Building a superpotential for an ion with a frozen exponential core, one function at a time

In the continuum in three dimensions, H = −½∇² + V(r) in atomic units, with V(r) = −3/r − 2(1/r + 1)e^(−2r). Bound the lowest level E with ℓ = 0 and with ℓ = 1 by factorizing H. Errors are relative to the binding energy.

Bounds are rounded outwards (lower ones down, upper ones up). Errors come from the printed numbers, unless stated otherwise; those marked "under" are worst cases, rounded up.

For ℓ = 0 and any φ(r), let A = d/dr − 1/r + φ. On reduced radial functions H = ½A†A + L, where L = V + ½(φ′ + 2φ/r − φ²), so E ≥ inf L (Barta), as A†A ≥ 0. If the solution of Au = 0 has a finite norm and energy, it gives the upper bound ⟨L⟩. Maximizing inf L is a convex problem. Of 27 candidate terms, each step adds the one that does best and can be rounded and proved in interval arithmetic, with near ties going to the shorter formula. A few of the others, picked by rank, are compared with it, using unrounded and uncertified optima. The tables give each step's bounds, L at a few radii, and the time to round and prove the lower bound. Errors are measured from the middle of the node count's interval.

1. Alone, a constant leaves an error of 18%. Using 1/(1 + r) instead would make it 1.1 times as large, and using e^(−r) instead would make it 1.3 times as large. With φ = 5, L = 2/r − 12.5 − 2e^(−2r)/r − 2e^(−2r) ≥ −12.5, tightest at r = ∞. Here u = r exp(−5r).
2. Adding 1/(1 + r) removes 95% of the error. That gain would be 99% as large with e^(−r), 54% with 1/r and under 1% with r e^(−r). With φ = 4.62 + 0.44/(1 + r), L = 1.62/r − 10.6722 + 0.44/(r(1 + r)) − 2.0328/(1 + r) − 0.3168/(1 + r)² − 2e^(−2r)/r − 2e^(−2r) ≥ −10.699, tightest at r ≈ 0.18 and 9.0. Here u = r (1 + r)^(−0.44) exp(−4.62r).
3. Adding e^(−2r) removes 96% of the error. That gain would be 99% as large with r e^(−r), 84% with 1/(0.5 + r) and under 1% with 1/r. With φ = 4.2 + 1.483/(1 + r) − 0.6785e^(−2r), L = 1.2/r − 8.82 + 1.483/(r(1 + r)) − 6.2286/(1 + r) − 1.8411445/(1 + r)² − 2.6785e^(−2r)/r + 1.5282e^(−2r) + 1.0062155e^(−2r)/(1 + r) − 0.230181125e^(−4r) ≥ −10.6066, tightest at r ≈ 0.12 and 0.47.
4. Adding e^(−5r) removes 96% of the error. That gain would be 96% as large with r/(1 + r²). With φ = 4.456 + 0.9212/(1 + r) − 0.34414e^(−2r) − 0.03306e^(−5r), φ′ = −0.9212/(1 + r)² + 0.68828e^(−2r) + 0.1653e^(−5r) and L ≥ −10.60281, tightest at r ≈ 0.17 and 0.52.

A validated node count gives −10.6026458 < E < −10.6026457.
step | lower | error | upper | error | L(0.03) | L(0.13) | L(0.27) | L(0.48) | L(0.9) | time
1 | −12.5 | 18% | −10.60185 | 0.0075% | −10.5 | −10.5 | −10.6 | −10.7 | −11.0 | 8 ms
2 | −10.699 | 0.91% | −10.60243 | 0.0020% | −9.37 | −10.667 | −10.668 | −10.557 | −10.470 | 60 ms
3 | −10.6066 | 0.037% | −10.6026406 | 0.000049% | −10.5379 | −10.6064 | −10.6036 | −10.6064 | −10.5657 | 0.1 s
4 | −10.60281 | 0.0015% | −10.60264566 | under 2×10⁻⁶% | −10.60200 | −10.60276 | −10.60274 | −10.60280 | −10.59956 | 0.2 s

Refitting without one term multiplies the final unrounded error by 340 (a constant), 710 (1/(1 + r)), 150 (e^(−2r)) and 24 (e^(−5r)). At step 3 the dual optimum (uncertified), the lowest-energy distribution that these terms can't rule out, puts probabilities 0.477 and 0.523 at r ≈ 0.124 and 0.471. Its ⟨r⟩ ≈ 0.305 and ⟨V⟩ ≈ −22.9 compare with the true 0.303 and −22.9.

For ℓ = 1, L = V + ½(φ′ + 4φ/r − φ²).

1. Alone, 1/(5 + r) leaves an error of 4.2%. Using e^(−0.2r) instead would make it 1.5 times as large, and using 1/√r instead would make it 9.8 times as large. With φ = 13.3/(5 + r), L = −3/r + 26.6/(r(5 + r)) − 95.095/(5 + r)² − 2e^(−2r)/r − 2e^(−2r) ≥ −1.755, tightest at r ≈ 0.86. Here u = r² (5 + r)^(−13.3).
2. Adding r/√(25 + r²) removes 92% of the error. That gain would be 97% as large with r/(25 + r²). With φ = 12.68/(5 + r) + 0.62r/√(25 + r²), L = −3/r + 1.55/√(25 + r²) + 25.36/(r(5 + r)) − 0.1922r²/(25 + r²) − 7.8616r/((5 + r)√(25 + r²)) − 86.7312/(5 + r)² − 0.31r²/(25 + r²)^(3/2) − 2e^(−2r)/r − 2e^(−2r) ≥ −1.6895, tightest at r ≈ 0.47 and 1.4. Here u = r² (5 + r)^(−12.68) exp(−0.62√(25 + r²)).
3. Adding r/(25 + r²) removes 41% of the error. That gain would be 86% as large with r e^(−0.25r²). With φ = 12.71/(5 + r) + 1.6r/√(25 + r²) − 5.06r/(25 + r²), L = −3/r + 4/√(25 + r²) + 25.42/(r(5 + r)) − 12.65/(25 + r²) − 1.28r²/(25 + r²) − 20.336r/((5 + r)√(25 + r²)) − 87.12705/(5 + r)² + 7.296r²/(25 + r²)^(3/2) + 64.3126r/((5 + r)(25 + r²)) − 7.7418r²/(25 + r²)² − 2e^(−2r)/r − 2e^(−2r) ≥ −1.6871, tightest at r ≈ 0.55 and 1.5.

A validated node count gives −1.6836475 < E < −1.6836474.
step | lower | error | upper | error | L(0.2) | L(0.62) | L(1.1) | L(1.7) | L(3) | time
1 | −1.755 | 4.2% | −1.6780 | 0.34% | −0.984 | −1.728 | −1.742 | −1.654 | −1.384 | 20 ms
2 | −1.6895 | 0.35% | −1.68350 | 0.0088% | −1.6178 | −1.6872 | −1.6876 | −1.6865 | −1.6098 | 90 ms
3 | −1.6871 | 0.21% | −1.683634 | 0.00080% | −1.5872 | −1.6864 | −1.6855 | −1.6862 | −1.6613 | 0.2 s

At step 3 the dual optimum (uncertified), the lowest-energy distribution that these terms can't rule out, puts probabilities 0.373, 0.625 and 0.002 at r ≈ 0.541, 1.49 and 10.9. Its ⟨r⟩ ≈ 1.15 and ⟨V⟩ ≈ −4.15 compare with the true 1.15 and −4.15.

These factorizations alone put the excitation energy between 8.9155 and 8.9192.